Which solvable potential comes closest to a spiked oscillator in two dimensions?

In the continuum in two dimensions, H = −∇² + V(r) (ħ = 1, mass ½), with V(r) = r² + 10/√r. With n radial nodes, bound the levels (n = 0, m = 0), (n = 0, |m| = 1), (n = 1, m = 0) and (n = 1, |m| = 1) by pointwise comparison with solvable potentials. Errors, in brackets, are relative to the kinetic energy.

Bounds are rounded outwards (lower ones down, upper ones up). Errors and the gap come from the printed numbers.

Let U be V plus the centrifugal term. If U − W ≥ c everywhere, min–max puts each level above c plus W's level, and U − W ≤ c puts it below. Each c is proved in interval arithmetic, for rounded parameters. Only some of the forms tried are listed. On each side the last is the best, leaving aside any that barely improves on a simpler one. Errors are measured from the middle of the node count's interval.

For n = 0, m = 0, U = r² + 10/√r − 0.25/r², and a validated node count gives 11.9161 < E < 11.9162, with a kinetic energy near 0.704.
- The oscillator form, W = s(s − 1)/r² + b²r², has the level b(4n + 2s + 1). With s = 0.5 and b = 0.411: W = −0.25/r² + 0.168921r² and U − W ≥ 10.028, tightest at r ≈ 1.6. Adding 0.411·2 ≈ 0.822 gives E ≥ 10.85 (151%).
- From below, the search found no gain from moving s away from 0.5 in the oscillator form.
- Pseudoharmonic, with s = 2.59 and b = 1: W = 4.1181/r² + r² and U − W ≤ 6.227, tightest at r ≈ 1.4. Adding 1·6.18 ≈ 6.1800 gives E ≤ 12.407 (70%).
- The trigonometric Rosen–Morse form, W = s(s − 1)α²/sin²(αr) − bα cot(αr), has the level −b²/(2n + 2s)² + α²(n + s)² inside a wall at π/α. With α = 0.82, s = 2.38 and b = 2.67: W = 2.20843056/sin²(0.82r) − 2.1894 cot(0.82r) and U − W ≤ 8.681, tightest at r ≈ 1.1 and 2.3. Adding 1.9516² − (2.67/4.76)² ≈ 3.4941 gives E ≤ 12.176 (37%).
The gap is 188%. This is how far the two best curves lie from U:
r | 0.54 | 1 | 1.6 | 2.2 | 2.8
probability inside r | 2% | 14% | 53% | 87% | 98%
oscillator, below | 3.82 | 0.80 | 0.01 | 0.74 | 2.46
trigonometric Rosen–Morse, above | 3.05 | 0.02 | 0.10 | 0.004 | 0.78

For n = 0, |m| = 1, U = r² + 10/√r + 0.75/r², and a validated node count gives 12.498 < E < 12.499, with a kinetic energy near 1.31.
- Oscillator, with s = 1.5 and b = 0.64: W = 0.75/r² + 0.4096r² and U − W ≥ 9.365, tightest at r ≈ 1.8. Adding 0.64·4 ≈ 2.560 gives E ≥ 11.92 (44%).
- The Morse form, W = α²b²(e^(−2α(r − s)) − 2e^(−α(r − s))), has the level −α²(b − n − ½)² if b > n + ½, on the whole line, which only lowers it. With α = 0.39, s = 1.53 and b = 11.3: W = 19.421649[e^(−0.78(r − 1.53)) − 2e^(−0.39(r − 1.53))] and U − W ≥ 30.13, tightest at r ≈ 1.1 and 2.1. Adding −(0.39·10.8)² ≈ −17.741 gives E ≥ 12.38 (9.0%).
- Pseudoharmonic, with s = 2.91 and b = 1: W = 5.5581/r² + r² and U − W ≤ 6.031, tightest at r ≈ 1.5. Adding 1·6.82 ≈ 6.820 gives E ≤ 12.86 (28%).
- Trigonometric Rosen–Morse, with α = 0.75, s = 2.87 and b = 3.89: W = 3.01888125/sin²(0.75r) − 2.9175 cot(0.75r) and U − W ≤ 8.485, tightest at r ≈ 1.2 and 2.4. Adding 2.1525² − (3.89/5.74)² ≈ 4.174 gives E ≤ 12.66 (12%).

For n = 1, m = 0, U = r² + 10/√r − 0.25/r², and a validated node count gives 15.202 < E < 15.203, with a kinetic energy near 2.40.
- Oscillator, with s = 0.5 and b = 0.752: W = −0.25/r² + 0.565504r² and U − W ≥ 8.808, tightest at r ≈ 2.0. Adding 0.752·6 ≈ 4.512 gives E ≥ 13.32 (78%).
- Pseudoharmonic, with s = 2.57 and b = 1: W = 4.0349/r² + r² and U − W ≤ 6.268, tightest at r ≈ 1.4. Adding 1·10.14 ≈ 10.140 gives E ≤ 16.41 (50%).
- Trigonometric Rosen–Morse, with α = 0.73, s = 2.41 and b = 4.02: W = 1.81084749/sin²(0.73r) − 2.9346 cot(0.73r) and U − W ≤ 9.999, tightest at r ≈ 0.90 and 2.8. Adding 2.4893² − (4.02/6.82)² ≈ 5.849 gives E ≤ 15.85 (27%).

For n = 1, |m| = 1, U = r² + 10/√r + 0.75/r², and a validated node count gives 15.985 < E < 15.986, with a kinetic energy near 3.22.
- Oscillator, with s = 1.5 and b = 0.808: W = 0.75/r² + 0.652864r² and U − W ≥ 8.422, tightest at r ≈ 2.2. Adding 0.808·8 ≈ 6.464 gives E ≥ 14.88 (34%).
- Morse, with α = 0.36, s = 1.55 and b = 14.3: W = 26.501904[e^(−0.72(r − 1.55)) − 2e^(−0.36(r − 1.55))] and U − W ≥ 36.931, tightest at r ≈ 0.86 and 2.8. Adding −(0.36·12.8)² ≈ −21.234 gives E ≥ 15.69 (9.2%).
- Pseudoharmonic, with s = 2.93 and b = 1: W = 5.6549/r² + r² and U − W ≤ 5.991, tightest at r ≈ 1.6. Adding 1·10.86 ≈ 10.860 gives E ≤ 16.86 (27%).
- Trigonometric Rosen–Morse, with α = 0.68, s = 2.9 and b = 5.36: W = 2.547824/sin²(0.68r) − 3.6448 cot(0.68r) and U − W ≤ 9.82, tightest at r ≈ 1.0 and 2.9. Adding 2.652² − (5.36/7.8)² ≈ 6.561 gives E ≤ 16.39 (13%).

By these comparisons, the step from (n = 0, |m| = 1) up to (n = 1, m = 0) is between 0.6 and 3.5, which proves their order.